When do the charges 3 and −5 bind the state (1,1,1)?

An electron in ℝ³ has H = −½Δ − 3/r_A + 5/r_B in atomic units, with A and B fixed R apart. In ξ = (r_A+r_B)/R and η = (r_B−r_A)/R, that state has axial angular momentum m = 1, one node in ξ and one node in η. We enclose the critical distance R* beyond which its energy E is negative.

Bounds are rounded outwards (lower ones down, upper ones up). Gaps and percentages come from the printed bounds, and the last table's shares are rounded down.

Far apart it is A's n = 4 parabolic state with n₁ = 1 and n₂ = 1, and E ≈ −9/32 + 5/R, whose first two terms cancel at R = 160/9. By scaling, a level once bound stays so as R grows. At zero energy, 2r_Ar_B·H splits into X = −∂(ξ²−1)∂ + 1/(ξ²−1) + 2Rξ and Y = −∂(1−η²)∂ + 1/(1−η²) − 8Rη. The state is bound exactly when X's second eigenvalue α and Y's second β have α + β < 0.
Put κ² = 4R and x = κ(ξ−1). Expand in Laguerre functions, f = √x e^(−x/2) Σ cₖLₖ⁽¹⁾(x), whose squared norms go as the binomials C(k+1,1). X is the diagonal κ(2k+2) + κ²/2 + ¼, plus D†D with D = x d/dx + ½, minus 0.5κ/(x+2κ). D†D is a sum of squares, Σ ¼C(k+1,1)[k·cₖ₋₁ − (k+2)cₖ₊₁]². The last term is −1/4 plus more squares, since f²x/(x+2κ) is the minimum of (f−d)² + xd²/(2κ) over a second series d with coefficients dₖ. On series Σ (2l+1)uₗPₗ⁽¹⁾(η) of associated Legendre functions, Y has the form Σ C(l+1,2)[(2l+1)(l²+l−8R)uₗ² + 8R(l+2)(uₗ−uₗ₊₁)²]. Dropping squares lowers every eigenvalue, setting coefficients to zero raises it, and the negative pivots of Gaussian elimination count a form's negative eigenvalues. Forms are shown rounded, but their pivots come from the exact ones.

Take κ = 7.9, so R = 15.6025, and drop the squares that reach k ≥ 4 or l ≥ 12. X − 64 leaves a tail ≥ 46.2 and
−17.00c₀² − 2.39c₁² + 43.82c₂² + 121.6c₃² + 0.25(2c₁)² + 0.5(c₀ − 3c₂)² + 0.75(2c₁ − 4c₃)² + 0.25(c₀ − d₀)² + 0.5(c₁ − d₁)² + 0.75(c₂ − d₂)² + (c₃ − d₃)² + 0.03165(d₀ − d₁)² + 0.09494(d₁ − d₂)² + 0.1899(d₂ − d₃)²,
with the pivots 0.282 (d₀), −16.5 (c₀), 0.623 (d₁), 1.71 (c₁), 1.02 (d₂), 48.6 (c₂), 1.15 (d₃), 113 (c₃), so α ≥ 64. Y + 64 leaves a tail ≥ 95.1 and this matrix:
l | diagonal | to l+1 | pivot
1 | 198 | −374.5 | 198
2 | 1050 | −1498 | 342
3 | 3192 | −3745 | −3372
4 | 7560 | −7489 | 11719
5 | 15510 | −13106 | 10724
6 | 28938 | −20970 | 12921
7 | 50400 | −31455 | 16366
8 | 83232 | −44935 | 22779
9 | 131670 | −61786 | 43030
10 | 200970 | −82381 | 112253
11 | 190432 | – | 129974
With one negative pivot, β ≥ −64, so R* ≥ 15.6025.

Take κ = 8.1, so R = 16.4025, and zero the coefficients with k ≥ 4 or l ≥ 12. X − 68 leaves the form
−19.00c₀² − 5.59c₁² + 40.22c₂² + 118.4c₃² + 0.25(2c₁)² + 0.5(c₀ − 3c₂)² + 0.75(2c₁ − 4c₃)² + (3c₂)² + 1.25(4c₃)² + 0.25(c₀ − d₀)² + 0.5(c₁ − d₁)² + 0.75(c₂ − d₂)² + (c₃ − d₃)² + 0.03086(d₀ − d₁)² + 0.09259(d₁ − d₂)² + 0.1852(d₂ − d₃)² + 0.3086d₃²,
with the pivots 0.281 (d₀), −18.5 (c₀), 0.620 (d₁), −1.49 (c₁), 1.02 (d₂), 54.0 (c₂), 1.46 (d₃), 175 (c₃), so α < 68. Y + 68 leaves this matrix:
l | diagonal | to l+1 | pivot
1 | 210 | −393.7 | 210
2 | 1110 | −1575 | 372
3 | 3360 | −3937 | −3304
4 | 7920 | −7873 | 12610
5 | 16170 | −13778 | 11254
6 | 30030 | −22045 | 13162
7 | 52080 | −33067 | 15157
8 | 85680 | −47239 | 13539
9 | 135090 | −64954 | −29737
10 | 205590 | −86605 | 347468
11 | 303600 | – | 282014
With 2 negative pivots, β < −68, so R* < 16.4025.

With R tuned, longer cuts close in on R*:
Laguerre terms | Legendre terms | R* ≥ | R* < | gap/R* | time
3 | 3 | 6.93 | none | – | 10 ms
3 | 5 | 11.6 | 37.0 | 159% | 20 ms
3 | 7 | 13.2 | 17.5 | 27% | 20 ms
3 | 9 | 15.22 | 16.09 | 5.5% | 20 ms
4 | 11 | 15.950 | 15.965 | 0.094% | 20 ms
6 | 13 | 15.96209 | 15.96223 | 0.00088% | 30 ms
9 | 15 | 15.9622049 | 15.9622064 | 9.4×10⁻⁶% | 40 ms
The estimate 160/9 was 11% too large.

Past 16.0, separation at E < 0 encloses the energy:
R | E | share of −9/32, at least | large-R series
18 | [−0.0251, −0.0250] | 8.8% | −0.00347
21 | [−0.0562, −0.0561] | 19% | −0.0432
26 | [−0.0954, −0.0953] | 33% | −0.0889
32 | [−0.129, −0.128] | 45% | −0.125
48 | [−0.178, −0.177] | 62% | −0.177
80 | [−0.219, −0.218] | 77% | −0.219